Two-sided bounds on the ionization energies of β-propiolactone

β-Propiolactone, C₃H₄O₂, has the SMILES O=C1CCO1, whose order numbers its heavy atoms. The conformer taken has these (x, y, z) in Å and their images under x → −x: O1 (0, −0.14, 2.36), C2 (0, 0.05, 1.18), C3 (0, −0.77, −0.11), C4 (0, 0.61, −0.78), O5 (0, 1.27, 0.53), H on C3 (−0.89, −1.38, −0.25), H on C4 (−0.90, 0.87, −1.35). Ĥ is the Coulomb Hamiltonian of 24 electrons (14 more are frozen) in 14 orbitals: 8a′² 9a′² 10a′² 1a″² 11a′² 12a′² 2a″² 3a″² 13a′² 14a′² 4a″² 15a′² of Hartree–Fock (RHF) in cc-pVDZ, and the lowest 2 of the 10 virtual combinations closest to the STO-3G space. Its rounded integrals define a finite-basis problem, not the continuum one. Energies are in eV, with totals counted from E(RHF) = −265.657 Eh. The Fock levels are 8a′ −28.79 (38% on C3), 9a′ −25.00 (35% on C4), 10a′ −20.66 (31% on O5), 1a″ −19.26 (26% on C4), 11a′ −18.96 (35% on O1), 12a′ −18.38 (44% on O1), 2a″ −15.61 (42% on H), 3a″ −15.37 (32% on O1), 13a′ −15.27 (25% on O1), 14a′ −14.19 (33% on O5), 4a″ −12.45 (43% on O5), 15a′ −12.07 (60% on O1), 5a″ 6.78 (59% on C2) and 16a′ 11.67 (52% on C4). Percentages are uncertified weights of orbitals on atoms (all H together) and, below, of vectors in excitations i → a of the RHF determinant (only the largest are listed).

ψ is the lowest of 1625 ¹A′ states (in Cs). Bound the vertical ionization energies I₁ ≤ I₂ ≤ …, counted within each symmetry, to ²A′ and ²A″ states of C₃H₄O₂⁺ in the same orbitals, with trial spaces of up to n + 1 holes and n particles (1h, 2h1p, …) and sharp floors under higher levels. Bounds are rounded outwards. Widths are taken from the printed bounds; other table entries, intermediate steps and diagnostics use unrounded values.

As exceptions, the intervals for I + ε and comparisons between bounds come from the printed numbers. In the tables, the Ritz value θ₁ is an upper bound, and so is rounded up.

A converged Temple bound fixes ψ's energy at −1.0679. Counted from there, Ritz values θ_j are upper bounds on I_j. Let W be the Gram matrix of their residuals, with W₁₁ = σ₁². Let β_m be level m + 1, rounded down after an untimed diagonalization and proved by a Cholesky factorization, so that I_(m+1) ≥ β_m. If θ_m < β_m, the eigenvalues of the m×m matrix θ_j δ_jk − W_jk/√((β_m − θ_j)(β_m − θ_k)) are lower bounds on I₁ to I_m (Lehmann; Temple for m = 1).

²A′ has 9585 states, beginning with 90% 15a′ hole, 88% 14a′ hole, 87% 13a′ hole and 77% 12a′ hole, and β₁ = 13.12, β₂ = 14.17 and β₃ = 16.58. The bare 15a′ hole has θ = 12.074 + 1.068, and 48% of its variance is from 2h1p terms; its largest part is 7.3% 12a′ 4a″ → 5a″. At 3h2p, θ₁ = 10.889, θ₂ = 13.177, W₁₁ = 2.869, W₂₂ = 3.022 and |W₁₂| = 0.1139. Temple gives I₁ ≥ 10.889 − 2.869/(13.12 − 10.889) ≈ 9.60. For m = 2 the diagonal is 10.889 − 2.869/3.281 = 10.01 and 13.177 − 3.022/0.993 = 10.13, and the coupling 0.1139/√(3.281×0.993) = 0.0631, so I₁ ≥ 9.98 and I₂ ≥ 10.16.
space | size | ms | θ₁ | σ₁ | I₁ ≥ (m = 1) | I₁ ≥ (m = 2) | I₁ ≥ (m = 3) | I₂ without β₁ | I₃ without β₂
1h | 8 | 190 | 13.15 | 8.30 | – | – | −219 | [−27.57, 15.27] | [−6.76, 16.34]
2h1p | 152 | 200 | 11.62 | 5.33 | −7.32 | – | −11.11 | [0.30, 14.20] | [5.99, 15.24]
3h2p | 1412 | 480 | 10.89 | 1.69 | 9.60 | 9.98 | 10.38 | [12.28, 13.18] | [12.93, 14.23]
4h3p | 5273 | 20000 | 10.849 | 0.590 | 10.695 | 10.742 | 10.786 | [12.97, 13.14] | [13.91, 14.19]
At 3h2p, m = 3 is 2.5 times as tight as Temple.

²A″ has 9525 states, beginning with 90% 4a″ hole, 81% 3a″ hole, 88% 2a″ hole and 81% 1a″ hole, and β₁ = 14.24, β₂ = 14.88 and β₃ = 18.08. The bare 4a″ hole has θ = 12.446 + 1.068, and 49% of its variance is from 2h1p terms; its largest part is 14% 3a″ 4a″ → 5a″. At 3h2p, Temple gives I₁ ≥ 11.442 − 1.729²/(14.24 − 11.442) ≈ 10.37.
space | size | ms | θ₁ | σ₁ | I₁ ≥ (m = 1) | I₁ ≥ (m = 2) | I₁ ≥ (m = 3) | I₂ without β₁ | I₃ without β₂
1h | 4 | 270 | 13.52 | 7.55 | −65.04 | – | −19.14 | [−11.65, 16.44] | [1.91, 16.68]
2h1p | 148 | 280 | 12.26 | 5.43 | −2.58 | – | −3.96 | [4.43, 15.15] | [7.55, 16.10]
3h2p | 1396 | 690 | 11.45 | 1.73 | 10.37 | 9.36 | 10.98 | [13.55, 14.30] | [14.00, 14.95]
4h3p | 5257 | 27000 | 11.397 | 0.626 | 11.258 | 11.279 | 11.337 | [14.13, 14.25] | [14.64, 14.90]
At 4h3p, m = 3 is 2.3 times as tight as Temple. At 3h2p, m = 2 is 1.9 times looser than Temple.

The best bounds, including those from β, compare with Koopmans' theorem (ε is the Fock level, as rounded) as follows, for the distinct tabulated levels enclosed to within 2 eV:
state | largest part | I | width/I | Koopmans' −ε | I + ε
1 ²A′ | 90% 15a′ hole | [10.786, 10.849] | 0.58% | 12.07 | [−1.284, −1.221]
1 ²A″ | 90% 4a″ hole | [11.337, 11.397] | 0.53% | 12.45 | [−1.113, −1.053]
2 ²A′ | 88% 14a′ hole | [13.12, 13.14] | 0.15% | 14.19 | [−1.07, −1.05]
3 ²A′ | 87% 13a′ hole | [14.17, 14.19] | 0.14% | 15.27 | [−1.10, −1.08]
2 ²A″ | 81% 3a″ hole | [14.24, 14.25] | 0.070% | 15.37 | [−1.13, −1.12]
3 ²A″ | 88% 2a″ hole | [14.88, 14.90] | 0.13% | 15.61 | [−0.73, −0.71]